The mixture A₆B₂ in a one-dimensional trap, with contact forces

Six bosons A of mass 6 and two bosons B of mass 1 move in ℝ, each with p²/2m + ½mx² (ħ = ω = 1). A pair at distance r has V = 0.25δ(r) for AA, V = −δ(r) for AB and V = −0.5δ(r) for BB. E is the ground-state energy.

Bounds, including those on the pairs' levels, are rounded outwards (lower ones down, upper ones up). The gap and percentages come from the printed numbers.

The total mass is 36 + 2 = 38. Post's identity makes H − 1/2 a sum of pair terms ½wp² + ½kr² + V, with k = mm′/38 and w = (m + m′)²/(38mm′). For gδ(r) the lowest level is η√(wk), where 2Γ(¾ − η/2)/Γ(¼ − η/2) = −γ and γ = g/(w³k)^¼.
pair | number | k | w | √(wk) | γ | η | level ≥
AA | 15 | 18/19 | 2/19 | 0.31579 | 1.3712 | 0.97878 | 0.3090
AB | 12 | 3/19 | 49/228 | 0.18421 | −5.025881 | −12.61987 | −2.3248
BB | 1 | 1/38 | 2/19 | 0.052632 | −6.717514 | −22.55696 | −1.1873
So E ≥ 0.5 + 15 × 0.3090 − 12 × 2.3248 − 1.1873 = −23.9499.

The internal kinetic energy of A₆ and B₂ can be reshared, since any normalized mix of pᵢ − P/N, pⱼ − P′/N′ and two species' relative momentum is conjugate to r, with P and P′ their total momenta. A share s from N bosons of total mass M gives like pairs w = 4s/M, and n unlike pairs √w = Σ√(s(N − 1)²/Mn) + √((M + M′)²/38MM′n). A gives 0.15 (was 18/19) to AA and 0.85 (was 1/19) to AB; B gives 0.89 (was 18/19) to AB and 0.11 (was 1/19) to BB (30 ms to optimize).
pair | w, rounded down | √(wk) | γ | η | level ≥
AA | 0.15 × 1/9 ≥ 0.016666 | 0.12565 | 5.463 | 1.31144 | 0.1647
AB | [√(0.85 × 25/432) + √(0.89 × 1/24) + √(19/432)]² ≥ 0.38947 | 0.24798 | −3.217752 | −5.15319 | −1.2779
BB | 0.11 × 2 ≥ 0.22000 | 0.07609 | −3.86455 | −7.4508 | −0.5670
Now E ≥ 0.5 + 15 × 0.1647 − 12 × 1.2779 − 0.5670 = −12.9313.

From above take exp(−½Σar²), with a = 1.05 for AA, 1.39 for AB and 0.429 for BB. A pair has ⟨r²⟩ = (1/2)R and ⟨δ⟩ = 1/√(πR), where R is its resistance in a network of conductances a. Modes within A have stiffness 6 × 1.05 + 2 × 1.39 = 9.08 and within B have stiffness 6 × 1.39 + 2 × 0.429 = 9.198. Energies are rounded up.
pair | R | (1/4)a(1/m + 1/m′) | (1/4)kR | ⟨V⟩ | all such pairs
AA | 2/9.08 ≈ 0.2203 | 0.0875 | 0.0522 | 0.3006 | 6.6045
AB | (5/6)/9.08 + (1/2)/9.198 + 1/16.68 ≈ 0.2061 | 0.4055 | 0.0082 | −1.2427 | −9.9480
BB | 2/9.198 ≈ 0.21744 | 0.2145 | 0.0015 | −0.6049 | −0.3889
With the centre of mass, E ≤ −3.2324.

So −12.9313 ≤ E ≤ −3.2324. The gap 9.6989 is 48% of the trial state's Σ|⟨V⟩| = 20.0, and resharing closed 53% of Post's. Gaussians of the unrounded widths overshoot the reshared levels by totals of 3.1052 for AA, 6.1903 for AB and 0.2165 for BB, leaving 0.1869 for the trial state's extra kinetic energy and rounding. Attraction wins, as E is below the free 4. Without the trap this state has internal energy −4.615 or less, so some of the atoms bind by themselves.

Changing only AB gives:
V for AB | A's share to AB | Post | reshared | upper
δ(r) | 0.15 | 6.814 | 7.711 | 11.392
−0.5δ(r) | 0.56 | −2.949 | −0.534 | 2.899
−2δ(r) | 0.976 | −107.721 | −57.067 | −25.634